Local energies of the spin-1 XX chain with single-ion anisotropy

Each site n ∈ ℤ has a spin Sₙ of length 1 (ħ = 1), and

H = Σₙ [SˣₙSˣₙ₊₁ + SʸₙSʸₙ₊₁ + 0.5 (Sᶻₙ)²].

Bound the ground-state energy per site, e, by Barta's inequality with Jastrow functions.

Bounds are rounded outwards (lower ones down, upper ones and ⟨H⟩ up), but values after ≈ are rounded to the nearest. Gaps come from the printed bounds.

Turning S₁, S₃, … by π about z leaves no positive off-diagonal element. The ground state is then nonnegative, so for any ψ > 0, e is an average of the local energy Hψ/ψ per site over configurations, and at least its minimum. For spins of length s and z component m, put ψ = φ Π √binomial(2s, s + m). A step from m to m ± 1 then contributes s ∓ m in place of a square root. In patterns, +, 0 and − are m = 1, 0 and −1.

For φ = 1 the local energy is 0.5 on the repeated pattern +, −1 on 0, −0.75 on +0, −1.5 on +− and −1.125 on +0+−, and a search of all patterns finds nothing lower than −1.5.

For φ = Πₙ u^((Sᶻₙ)²), lowering Sᶻₙ and raising Sᶻₙ₊₁ multiplies φ by u^(−2Sᶻₙ + 2Sᶻₙ₊₁ + 2) (with the values before the move).

pattern | local energy | at u = 12/11
+ | 0.5 | 0.5000
0 | −u² | −1.1901
+0 | −0.75 | −0.7500
+− | 0.5 − 2u⁻² | −1.1806
+000 | −0.375 − 0.5u² | −0.9700

Each piece of the local energy depends on at most two consecutive spins, so a configuration is a path through overlapping words, and the lowest is a cycle. The table shows a few, including the lowest from a search of them all, the pattern 0, so e ≥ −144/121 ≈ −1.1901.

For φ = Πₙ u^((Sᶻₙ)²) v^(SᶻₙSᶻₙ₊₁), lowering Sᶻₙ and raising Sᶻₙ₊₁ multiplies φ by u^(−2Sᶻₙ + 2Sᶻₙ₊₁ + 2) v^(−Sᶻₙ₋₁ + Sᶻₙ − Sᶻₙ₊₁ + Sᶻₙ₊₂ − 1).

pattern | local energy | at u = 14/15, v = 13/15
+ | 0.5 | 0.5000
0 | −u²v⁻¹ | −1.0051
+0 | 0.25 − v | −0.6167
+− | 0.5 − 2u⁻²v³ | −0.9946
+0− | −1/3 − (2/3)u⁻²v | −0.9966

With words of four spins, the search finds no cycle below the pattern 0, so e ≥ −196/195 ≈ −1.0051.

A matrix-product state of bond dimension 32 gives e ≤ −0.890. Each row below optimizes one factor for every product of z components of its type and of even degree. The factors printed above were simplified, so a row of the same type can do better. A gap is the distance to −0.890 as a fraction of that bound's depth below the infinite-temperature energy of 1/3.

products | factors | e ≥ | gap | some lowest patterns | ⟨H⟩ in ψ | time
one site | 1 | −1.187 | 24% | 0, +− | −0.721 | 0.01 s
pairs, distance ≤ 1 | 2 | −1.00001 | 9.0% | 0, +−, +−0 | −0.816 | 0.01 s
pairs, distance ≤ 2 | 3 | −0.966 | 6.2% | 0, +−, +−0 | −0.841 | 0.01 s
pairs, distance ≤ 3 | 4 | −0.937 | 3.8% | 0, +−, ++−− | −0.865 | 0.03 s
pairs, distance ≤ 4 | 5 | −0.932 | 3.4% | 0, +−, ++−−0 | not computed | 0.2 s
degree ≤ 4, distance ≤ 2 | 8 | −0.951 | 5.0% | 0, +−, +−0 | −0.825 | 0.03 s
degree ≤ 4, distance ≤ 3 | 17 | −0.929 | 3.2% | 0, +−, +−0 | −0.854 | 0.1 s

So local energies and that state give −0.929 ≤ e ≤ −0.890. The lower bound comes from the optimized factors of the row “degree ≤ 4, distance ≤ 3”, by a separate certificate that is not printed. For comparison, locally translation-invariant density matrices on five spins give e ≥ −0.929 (0.2 s).